The quadrupole moment Θ_zz of SiCl from energy bounds alone

SiCl has a bond of 2.08 Å, with z pointing from Si to Cl. Ĥ is the Coulomb Hamiltonian of 11 electrons (20 more are frozen) in 8 orbitals: 7σ² 8σ² 3π⁴ 9σ² 4π¹ of Hartree–Fock (ROHF) in cc-pVTZ, and the 2 virtual combinations closest to the STO-3G space. Its rounded integrals define a finite-basis problem, not the continuum one. Energies are in mEh, with totals counted from E(ROHF) = −748.448 Eh. The spin-averaged Fock levels are 7σ −1099 (91% on Cl), 8σ −632 (51% on Cl), 3π −485/−482, 9σ −429 (67% on Si), 4π −107/119 and 10σ 311 (75% on Si). Percentages are uncertified weights of orbitals on atoms and, below, of vectors in excitations i → a of the ROHF determinant (only the largest are listed).

ψ is the lowest of 252 ²B₁ states (in C₂v), and A is the quadrupole moment Θ_zz, ½Σq(3z² − r²) over all charges q, about the centre of nuclear charge (in ea₀²). Operators are projected on these states. Enclose ⟨A⟩ in ψ from the concavity of the lowest energy of Ĥ + λA, using a sharp floor under the second level and these trial states, found anew at each λ in fixed orbitals: Ritz vectors in the Hartree–Fock determinant's Krylov spaces. Bounds are rounded outwards. Widths are taken from the printed bounds; other table entries, intermediate steps and diagnostics use unrounded values.

As exceptions, the worked example's bounds on ⟨A⟩, its δ, each λ* and ratios quoted in the text come from the printed numbers. The Ritz bound U is rounded up, and Temple's L down.

Shell by shell, ROHF gives 40.660 (nuclei and frozen electrons) − 2×2.400 (7σ) − 2×4.494 (8σ) − 4×1.844 (3π) − 2×8.161 (9σ) − 3.782 (4π) ≈ −0.61. A's spectrum lies between A₋ = −17.7 and A₊ = 19.6. With ψ as a trial state, the lowest ²B₁ level of Ĥ + λ(A + 0.6) obeys E₀(λ) ≤ E₀(0) + λ(⟨A⟩ + 0.6). So ⟨A⟩ is enclosed by a Ritz bound U ≥ E₀(0) and Temple's L = E − σ²/(β − E) ≤ E₀(±λ), where E and σ are a trial state's mean energy and spread. β is the second level (at λ = 0, 90% 3π → 4π) rounded down, and is proved by an untimed Cholesky factorization after lifting the lowest state. λ is in mEh per ea₀².

Krylov 6 (6 functions) has U = −26.368. At λ = 2, L = −26.0657 − 9.6219²/(248 + 26.0657) ≈ −26.404, so ⟨A⟩ ≥ −0.6 + (−26.404 + 26.368)/2 ≈ −0.62. At λ = −2, L = −27.2767 − 11.497²/(248 + 27.2767) ≈ −27.757, so ⟨A⟩ ≤ −0.6 + (−26.368 + 27.757)/2 ≈ 0.10.
λ | E | σ | β | L | ⟨A⟩
−10 | −37.104 | 16.8 | 240 | −38.124 | ≤ 0.58
−5 | −29.791 | 13.4 | 246 | −30.438 | ≤ 0.22
−2 | −27.277 | 11.5 | 248 | −27.757 | ≤ 0.10
−1 | −26.747 | 10.9 | 248 | −27.183 | ≤ 0.22
−0.5 | −26.539 | 10.7 | 248 | −26.955 | ≤ 0.58
0 | −26.369 | 10.4 | 248 | −26.766 | –
0.5 | −26.237 | 10.2 | 248 | −26.617 | ≥ −1.10
1 | −26.142 | 9.99 | 248 | −26.507 | ≥ −0.74
2 | −26.066 | 9.62 | 248 | −26.404 | ≥ −0.62
5 | −26.720 | 9.13 | 246 | −27.026 | ≥ −0.74
10 | −30.674 | 10.1 | 240 | −31.051 | ≥ −1.07

Summed over excited states, the uncertified curvature −E₀″(0) is χ = 2×1.38²/434 (92% 9σ → 10σ) + 2×4.10²/505 (78% 9σ → 10σ) + 2×3.21²/642 (49% 8σ → 10σ) + 2×2.59²/683 (46% 3π 9σ → 4π 10σ) + … ≈ 0.152. If the uncertainty δ = U − L(0) = 0.398 and χ stayed constant, ±λ would give a width of 2δ/λ + χλ, which is least, 0.70, at λ* = √(0.796/0.152) ≈ 2.3. Of the actual 0.72, rounding aside, about 45% comes from the errors of L, 43% from curvature and the rest from the error of U. Upper bounds E cannot replace L: doing so at λ = ±0.05 would claim [−0.3019, −0.2943], and miss the true −0.2885.

For each trial space, trying round λ in a range set by λ*, the excitation gap and A's spread, and with the width in units of 0.321, the distance from ROHF's −0.609 to the uncertified true −0.288:
trial | dimension | ms each | δ | λ* | best λ tried | lower | upper | width
ROHF | 1 | <0.1 | 110 | 38 | ±20 | −12 | 10 | 69
Krylov 2 | 2 | 0.1 | 22 | 17 | ±10 | −3.3 | 3.8 | 22
Krylov 4 | 4 | 0.2 | 2.5 | 5.7 | ±5 | −1.2 | 0.8 | 6.2
Krylov 6 | 6 | 0.3 | 0.40 | 2.3 | ±2 | −0.62 | 0.10 | 2.2
Krylov 8 | 8 | 0.4 | 0.069 | 0.95 | ±1 | −0.43 | −0.13 | 0.93
Krylov 12 | 12 | 0.5 | 0.0023 | 0.17 | ±0.2 | −0.316 | −0.261 | 0.17
Krylov 16 | 16 | 0.7 | 3.6×10⁻⁵ | 0.022 | ±0.02 | −0.2919 | −0.2851 | 0.021

From Krylov 6 to Krylov 16, δ shrinks 11000-fold and the width 110-fold. The ROHF value, −0.60919, is first excluded by Krylov 8, and Krylov 16 proves that correlation in this space raises ⟨A⟩ by 0.3172 to 0.3241 ea₀². ⟨A⟩ is negative, as Krylov 8 is the first to prove. Of the uncertified shift, 0.321, changes of occupation (chiefly 8σ −0.017, 3π −0.009, 9σ −0.031, 4π +0.041 and 10σ +0.019) supply 0.107. The other 0.214 is off-diagonal, A_pq times the density matrix, with its largest terms from 8σ–10σ (2×3.46×0.0171 ≈ 0.12), 3π–4π (2×0.455×0.0340 ≈ 0.031) and 9σ–10σ (2×3.22×0.00462 ≈ 0.030).

Varying Si–Cl, with new orbitals but λ kept near its best value above, Krylov 16 gives:
Si–Cl | ROHF value | β − U | δ | λ | lower | upper
1.80 Å | −1.44 | 331 | 1.2×10⁻⁵ | ±0.02 | −1.1727 | −1.1693
2.08 Å | −0.61 | 274 | 3.6×10⁻⁵ | ±0.02 | −0.2919 | −0.2851
2.40 Å | 0.52 | 222 | 0.00028 | ±0.05 | 0.853 | 0.876
2.80 Å | 2.05 | 174 | 0.0013 | ±0.1 | 2.322 | 2.381
3.30 Å | 3.81 | 135 | 0.0030 | ±0.1 | 3.95 | 4.07

So ⟨A⟩ rises at each step from 1.80 Å to 3.30 Å, and it has opposite signs at 2.08 Å and 2.40 Å.